Certifying the spin gap of a pentagonal antiprism in the Hubbard model

The 10 sites have one orbital each, and the 20 bonds are 1–2–…–10, 1–3, 1–9, 1–10, 2–4, 2–10, 3–5, 4–6, 5–7, 6–8, 7–9 and 8–10. The Hamiltonian is H = −t Σ hᵢⱼ + U Σ nᵢ↑nᵢ↓, where hᵢⱼ = Σσ (c†ᵢσ cⱼσ + h.c.) hops along a bond. Here t = 1 and U = 1, so energies are in units of t.

For nine electrons in this finite lattice model, E(S) is the lowest energy with total spin S. Which spin lies lowest, and by how much?

Bounds are rounded outwards (lower ones down, upper ones up). Gaps and percentages come from the rounded numbers.

The one-electron levels are −4, −2.236 (twice), 0, 1 (four times) and 2.236 (twice), so nine free electrons leave an open shell, with one in the four orbitals at 1. The table has the first four of the five possible spins.

S | multiplets | free electrons | E(S) ≤ (Lanczos vector)
1/2 | 27,720 | −15.94 | −14.080
3/2 | 19,800 | −14.94 | −13.249
5/2 | 4,950 | −11.71 | −10.490
7/2 | 440 | −8.47 | −7.703

The trial states suggest Δ = E(3/2) − E(1/2) ≈ 0.831, but a positive lower bound on Δ needs a lower bound on E(3/2) above −14.080. We minimize ⟨H⟩ over moments for which ⟨A†B⟩ is a positive semidefinite matrix, and verify the dual solution in interval arithmetic. The sector enters as ⟨A†Z⟩ = 0 for Z = Σnᵢ − 9 and the total Sᶻ − S and S⁺, which annihilate a multiplet's top state. Moments are averaged over the 20 permutations of the sites that preserve H. Rung 0 draws A and B from 1, cᵢσ, nᵢ, nᵢ↑nᵢ↓, cᵢ↑cᵢ↓ and the spins Sᵢ, and each later rung adds a family, all together with adjoints, spin-rotated images and i ↔ j.

rung | added | moments | seconds | E(1/2) ≥ | E(3/2) ≥ | Δ ≥ | Δ ≤
0 | – | 53 and 53 | 0.1 | −15.945 | −14.945 | −0.865 | 2.696
1 | nᵢ↓cᵢ↑ on the 10 sites | 73 and 73 | 0.1 | −14.465 | −13.386 | 0.694 | 1.216
2 | Sᶻᵢcⱼ↑ + S⁻ᵢcⱼ↓ on the 20 bonds | 231 and 231 | 0.8 | −14.224 | −13.352 | 0.728 | 0.975
3 | Sᶻᵢcₖ↑ + S⁻ᵢcₖ↓ on the 20 pairs i, k two bonds apart | 521 and 521 | 3.5 | −14.191 | −13.318 | 0.762 | 0.942
4 | c†ⱼ↓cᵢ↑cᵢ↓ on the 20 bonds | 872 and 872 | 8.4 | −14.186 | −13.306 | 0.774 | 0.937
5 | c†c and cc on all 45 pairs (the D, Q and G conditions) | 1174 and 1174 | 19 | −14.105 | −13.270 | 0.810 | 0.856
6 | nᵢcⱼ↑ on the 20 bonds | 1591 and 1591 | 37 | −14.104 | −13.267 | 0.813 | 0.855

Rung 1 is the first to prove Δ > 0, and the last bracket is 5.1% as wide as the expected gap. For the other spins, rung 0 without the condition on S⁺ gives E(S) ≥ −11.709 for all S ≥ 5/2. So the ground state is a doublet, and these bounds put every other spin at least 0.813 higher. The differences of each rung's two lower bounds, 1.079, 0.872, 0.873, 0.880, 0.835 and 0.837 from rung 1 on, are only estimates. At rung 6, a rotation-invariant mixture with only ⟨S²⟩ ≥ 15/4 has 726 moments and gives E(3/2) ≥ −13.338, a loss of 0.071. Keeping Sᶻ = 3/2 but dropping the condition on S⁺ gives −13.267, with no loss at these digits.

Some uncertified moments at rung 6, beside the symmetry-averaged trial states', are:

moment | S = 1/2, optimum | S = 1/2, trial | S = 3/2, optimum | S = 3/2, trial
⟨Sᶻ₁⟩ | 0.050 | 0.050 | 0.150 | 0.150
⟨h₁₂⟩ | 0.502 | 0.487 | 0.765 | 0.768
⟨h₁₃⟩ | 1.077 | 1.093 | 0.717 | 0.716
electrons per orbital at −4.000 | 1.994 | 1.995 | 1.994 | 1.995
electrons per orbital at −2.236 | 1.989 | 1.991 | 1.985 | 1.989
electrons per orbital at 0.000 | 1.962 | 1.970 | 1.011 | 1.006
electrons per orbital at 1.000 | 0.263 | 0.258 | 0.503 | 0.503
electrons per orbital at 2.236 | 0.008 | 0.009 | 0.005 | 0.005

For other values of U the first rungs give these lower bounds on Δ.

U | E(1/2) ≤ | E(3/2) ≤ | difference | rung 1 | rung 2 | rung 3 | rung 4 | rung 5 | rung 6
−8 | −39.251 | −34.105 | 5.146 | 3.406 | 3.551 | 3.696 | 3.914 | 4.475 | 4.581
−2 | −20.492 | −18.933 | 1.559 | 1.167 | 1.176 | 1.263 | 1.320 | 1.475 | 1.489
2 | −12.480 | −11.768 | 0.712 | 0.209 | 0.409 | 0.497 | 0.527 | 0.628 | 0.635
4 | −10.000 | −9.445 | 0.555 | −0.763 | −0.116 | 0.046 | 0.087 | 0.248 | 0.260
8 | −7.244 | −6.867 | 0.377 | −1.703 | −0.643 | −0.418 | −0.376 | −0.226 | −0.199
16 | −5.291 | −5.101 | 0.190 | −1.938 | −0.846 | −0.614 | −0.510 | −0.417 | −0.381